Bounds along a uniform stretch of LiHeH⁴⁺ (line)

Two electrons move in the continuum around fixed nuclei: He, Li and H lie on a line in that order, with spacing R. In atomic units Ĥ = h₁ + h₂ + 1/r₁₂ + 10/R, with h = −∇²/2 − 2/r_He − 3/r_Li − 1/r_H, and the last term of Ĥ is the Coulomb energy among the centres. The point group is C∞v, of whose rotations about the z axis only multiples of 45° are used to sort the states. Enclose the lowest singlet and triplet at R = 0.8, 1.25 and 2, and the two-electron levels between those sizes.

Bounds are rounded outwards (lower ones down, upper ones up), with a²L rounded down and the tangents' coefficients up. Gaps come from the printed numbers.

Certified lower bounds on the lowest few levels of h are:

R | 1σ | 2σ | 3σ | 1π
0.8 | −8.320 | −4.967 | −3.276 | −3.450
1.25 | −6.940 | −4.515 | −3.093 | −2.974
2 | −6.005 | −3.789 | −2.610 | −2.461

The electrons' repulsion is positive, so filling those levels gives a lower bound, called bare. Bazley's bound restores part of the repulsion, by the Cauchy–Schwarz inequality 1/r₁₂ ≥ (Q r₁₂ Q)⁻¹ on a set Q of orbital pairs. Correlated Gaussians give the upper bound. If that lies below Bazley's bound ρ on the next level of the same symmetry (or a later one, if several are treated together), their residual, weighted by the inverse kinetic energy, gives a third lower bound (Temple and Lehmann). The lowest singlet has no node and so is totally symmetric, while for other spins the lower bounds are taken over every symmetry and Gaussians are tried in the likeliest. The leading configurations' weights are uncertified. These first tables omit the Coulomb energy among the centres, and give in brackets the gap to the upper bound as a share of the trial function's mean electron repulsion W.

R | lowest singlet found | W | bare | Bazley | ρ | best enclosure
0.8 | ¹Σ⁺ (1σ)² 98% | 1.642 | −16.640 | −14.974 (6.2%) | −11.975 | [−14.8715637, −14.8715412] (0.0014%)
1.25 | ¹Σ⁺ (1σ)² 95% | 1.496 | −13.880 | −12.345 (8.7%) | −10.505 | [−12.2143815, −12.2143477] (0.0023%)
2 | ¹Σ⁺ (1σ)² 95% | 1.534 | −12.010 | −10.448 (9.4%) | −9.232 | [−10.3043626, −10.3043472] (0.0010%)

R | lowest triplet found | W | bare | Bazley | ρ | best enclosure
0.8 | ³Σ⁺ 1σ 2σ 99% | 0.953 | −13.287 | −12.318 (1.5%) | −10.83 | [−12.304102, −12.303993] (0.011%)
1.25 | ³Σ⁺ 1σ 2σ over 99% | 0.761 | −11.455 | −10.694 (3.1%) | −9.332 | [−10.6705412, −10.6704788] (0.0082%)
2 | ³Σ⁺ 1σ 2σ 99% | 0.522 | −9.794 | −9.267 (2.0%) | −8.012 | [−9.2563791, −9.2563507] (0.0054%)

R | triplet − singlet with Bazley's bounds | with the best
0.8 | [2.5535412, 2.670007] | [2.5674392, 2.5675707]
1.25 | [1.5203477, 1.6745212] | [1.5438065, 1.5439027]
2 | [1.0373472, 1.1916493] | [1.0479681, 1.0480119]

Scaling lengths by R turns R²Ĥ into a kinetic energy plus R times a fixed potential, so for the total energy R²E is concave. At each size a, adding the centres' unrounded energy gives totals L ≤ E ≤ U. Chords of a²L bound R²E from below, and the trial function, of kinetic energy T, gives the tangent a²T + a(U − T)R from above. U is raised by 0.0001, which covers the rounding of T for R ≥ a/2.

a | singlet [L, U] | T | a²L | tangent | halfway to the next size
0.8 | [−2.3716, −2.3714] | 8.1078 | −1.5179 | 5.1890 − 8.3833R | E(1.025) ∈ [−3.86, −3.23]
1.25 | [−4.2144, −4.2142] | 7.1547 | −6.5850 | 11.1793 − 14.2111R | E(1.625) ∈ [−5.27, −4.51]
2 | [−5.3044, −5.3042] | 7.1769 | −21.2176 | 28.7076 − 24.9622R | —

a | triplet [L, U] | T | a²L | tangent | halfway to the next size
0.8 | [0.1958, 0.1962] | 8.3646 | 0.1253 | 5.3534 − 6.5347R | E(1.025) ∈ [−1.93, −1.29]
1.25 | [−2.6706, −2.6703] | 7.3201 | −4.1729 | 11.4377 − 12.4880R | E(1.625) ∈ [−4.02, −3.35]
2 | [−4.2564, −4.2562] | 6.6199 | −17.0256 | 26.4796 − 21.7522R | —